One electron in LiH₄⁶⁺, with neighbouring nuclei 1.2 bohr apart

Nuclei of charges 1, 1, 3, 1 and 1 are fixed in that order on a line, 1.2 bohr apart. In atomic units and in the continuum, an electron has h = −∇²/2 − Σ Zₖ/rₖ. Bound its lowest level E.

Final and intermediate bounds are rounded outwards (lower ones down, upper ones up), with their coefficients rounded in the safe direction. Gaps come from the printed bounds.

1. The united atom. With kinetic shares 1/7, 1/7, 3/7, 1/7, 1/7, h is an average of atoms of charge 7, so E ≥ −7²/2 = −24.5.

2. One function on each nucleus. With K = (κ² − ∇²)/2, each 1/rₖ is K/κ on e^(−κrₖ) and at most K/(2κ) on its K-orthogonal complement (Coulomb Sturmians). In K's inner product their normalized overlap is S = (1 + κd)e^(−κd) at distance d. So h's nth level is at least −κ²/2 if Σ Zₖ + λₙ ≤ 2κ, where λₙ is the nth largest eigenvalue of SₖₗZₗ.
At κ = 5.01, S is at most 0.0172 (d = 1.2), 0.0001 (d = 2.4), 0.0001 (d = 3.6) and 0.0001 (d = 4.8), and λ₁ is at most the largest row sum with the weights 0.01, 0.026, 1, 0.026, 0.01:
nuclei 1 and 5: 1 + (0.026·0.0172 + 3·0.0001 + 0.026·0.0001 + 0.01·0.0001)/0.01 ≤ 1.076
nuclei 2 and 4: 1 + (3.01·0.0172 + 0.026·0.0001 + 0.01·0.0001)/0.026 ≤ 2.992
nucleus 3: 3 + 0.052·0.0172 + 0.02·0.0001 ≤ 3.001
As 7 + 3.001 ≤ 2·5.01, E ≥ −5.01²/2 ≥ −12.551.

3. A ball around each nucleus. For any vector field F, −∇² ≥ div F − F². Take F outward, of size Z(1 − x²) with x = r/a, in disjoint balls of radius a, and zero outside. In a ball that leaves the potential −W, with W ≤ Z²(1 − x²)²/2 + 2Zx/a + Σ Zₖ/(dₖ − ax), summed over the other nuclei at distances dₖ. That sum is convex, so it lies below its chord. The resulting quartic is convex for x ≥ 0.6, and below that x² − x⁴/2 ≥ 0.82x². Outside the balls the attraction is harmonic, so it peaks on a surface, where it's below W. Hence E ≥ −max W.
Nuclei 1 and 5, a = 0.42: the chord runs from 1/1.2 + 3/2.4 + 1/3.6 + 1/4.8 ≤ 2.570 to 1/0.78 + 3/1.98 + 1/3.18 + 1/4.38 ≤ 3.340, so
W ≤ 3.07 + 5.532x − x² + x⁴/2 ≤ max(3.07 + 0.6·5.532 − 0.36·0.82, 8.102) = 8.102.
Nuclei 2 and 4, a = 0.42: the chord runs from 4/1.2 + 1/2.4 + 1/3.6 ≤ 4.028 to 4/0.78 + 1/1.98 + 1/3.18 ≤ 5.948, so
W ≤ 4.528 + 6.682x − x² + x⁴/2 ≤ max(4.528 + 0.6·6.682 − 0.36·0.82, 10.71) = 10.71.
Nucleus 3, a = 0.78: the chord runs from 2/1.2 + 2/2.4 = 2.5 to 2/0.42 + 2/1.62 ≤ 5.997, so
W ≤ 7 + 11.19x − 9x² + 9x⁴/2 ≤ max(7 + 0.6·11.19 − 0.36·7.38, 13.69) = 13.69.
So E ≥ −13.69.

4. A trial state. Put e^(−s) at nucleus 3, with s = 3r. Its kinetic energy is (1/2)·3², and its potential is 3·v(s), with v = 1/s − (1/s + 1)e^(−2s).
Charge 3 at the centre: v = 1.
Charge 2 at distance 1.2: s = 3.6 and v ≥ 0.27682.
Charge 2 at distance 2.4: s = 7.2 and v ≥ 0.13888.
So E ≤ (1/2)·3² − 3·(3 + 2·0.27682 + 2·0.13888) ≤ −6.994.

Result: −12.551 ≤ E ≤ −6.994. Relative to the trial state's total binding, 6.994, the gaps are 250% (united atom), 79.5% (Sturmians) and 95.7% (balls). The nuclei repel by 8/1.2 + 7/2.4 + 2/3.6 + 1/4.8 ≥ 10.347, so the total is at least −2.204, above the −9/2 of separated nuclei.

Second case. Nuclei of charges 1, 1, 3, 1 and 1 are fixed in that order on a line, 1.65 bohr apart.

1. The united atom. As in the last case.

2. One function on each nucleus.
At κ = 5.01, S is at most 0.0024 (d = 1.65), 0.0001 (d = 3.3), 0.0001 (d = 4.95) and 0.0001 (d = 6.6), and λ₁ is at most the largest row sum with the weights 0.01, 0.01, 1, 0.01, 0.01:
nuclei 1 and 5: 1 + (0.01·0.0024 + 3·0.0001 + 0.01·0.0001 + 0.01·0.0001)/0.01 ≤ 1.033
nuclei 2 and 4: 1 + (3.01·0.0024 + 0.01·0.0001 + 0.01·0.0001)/0.01 ≤ 1.723
nucleus 3: 3 + 0.02·0.0024 + 0.02·0.0001 ≤ 3.001
As 7 + 3.001 ≤ 2·5.01, E ≥ −5.01²/2 ≥ −12.551.

3. A ball around each nucleus.
Nuclei 1 and 5, a = 0.5775: the chord runs from 1/1.65 + 3/3.3 + 1/4.95 + 1/6.6 ≤ 1.869 to 1/1.0725 + 3/2.7225 + 1/4.3725 + 1/6.0225 ≤ 2.430, so
W ≤ 2.369 + 4.025x − x² + x⁴/2 ≤ max(2.369 + 0.6·4.025 − 0.36·0.82, 5.894) = 5.894.
Nuclei 2 and 4, a = 0.5775: the chord runs from 4/1.65 + 1/3.3 + 1/4.95 ≤ 2.930 to 4/1.0725 + 1/2.7225 + 1/4.3725 ≤ 4.326, so
W ≤ 3.43 + 4.860x − x² + x⁴/2 ≤ max(3.43 + 0.6·4.860 − 0.36·0.82, 7.79) = 7.79.
Nucleus 3, a = 1.0725: the chord runs from 2/1.65 + 2/3.3 ≤ 1.819 to 2/0.5775 + 2/2.2275 ≤ 4.362, so
W ≤ 6.319 + 8.138x − 9x² + 9x⁴/2 ≤ max(6.319 + 8.138²/(4·7.38), 9.957) = 9.957.
So E ≥ −9.957.

4. A trial state. Put e^(−s) at nucleus 3, with s = 3r. Its kinetic energy is (1/2)·3², and its potential is 3·v(s), with v = 1/s − (1/s + 1)e^(−2s).
Charge 3 at the centre: v = 1.
Charge 2 at distance 1.65: s = 4.95 and v ≥ 0.20195.
Charge 2 at distance 3.3: s = 9.9 and v ≥ 0.10101.
So E ≤ (1/2)·3² − 3·(3 + 2·0.20195 + 2·0.10101) ≤ −6.317.

Result: −9.957 ≤ E ≤ −6.317. Relative to the trial state's total binding, 6.317, the gaps are 288% (united atom), 98.7% (Sturmians) and 57.6% (balls). The nuclei repel by 8/1.65 + 7/3.3 + 2/4.95 + 1/6.6 ≥ 7.525, so the total is at least −2.432, above the −9/2 of separated nuclei.

Third case. Nuclei of charges 1, 1, 3, 1 and 1 are fixed in that order on a line, 3 bohr apart.

1. The united atom. As in the last case.

2. A ball around each nucleus.
Nuclei 1 and 5, a = 1.2: the chord runs from 1/3 + 3/6 + 1/9 + 1/12 ≤ 1.028 to 1/1.8 + 3/4.8 + 1/7.8 + 1/10.8 ≤ 1.402, so
W ≤ 1.528 + 2.041x − x² + x⁴/2 ≤ max(1.528 + 0.6·2.041 − 0.36·0.82, 3.069) = 3.069.
Nuclei 2 and 4, a = 1.2: the chord runs from 4/3 + 1/6 + 1/9 ≤ 1.612 to 4/1.8 + 1/4.8 + 1/7.8 ≤ 2.559, so
W ≤ 2.112 + 2.614x − x² + x⁴/2 ≤ max(2.112 + 0.6·2.614 − 0.36·0.82, 4.226) = 4.226.
Nucleus 3, a = 1.8: the chord runs from 2/3 + 2/6 = 1 to 2/1.2 + 2/4.2 ≤ 2.143, so
W ≤ 5.5 + 4.477x − 9x² + 9x⁴/2 ≤ max(5.5 + 4.477²/(4·7.38), 5.477) ≤ 6.179.
So E ≥ −6.179.

3. A trial state. Put e^(−s) at nucleus 3, with s = 3r. Its kinetic energy is (1/2)·3², and its potential is 3·v(s), with v = 1/s − (1/s + 1)e^(−2s).
Charge 3 at the centre: v = 1.
Charge 2 at distance 3: s = 9 and v ≥ 0.11111.
Charge 2 at distance 6: s = 18 and v ≥ 0.055555.
So E ≤ (1/2)·3² − 3·(3 + 2·0.11111 + 2·0.055555) ≤ −5.499.

Result: −6.179 ≤ E ≤ −5.499. Relative to the trial state's total binding, 5.499, the gaps are 346% (united atom) and 12.4% (balls). The nuclei repel by 8/3 + 7/6 + 2/9 + 1/12 ≥ 4.138, so the total is at least −2.041, above the −9/2 of separated nuclei.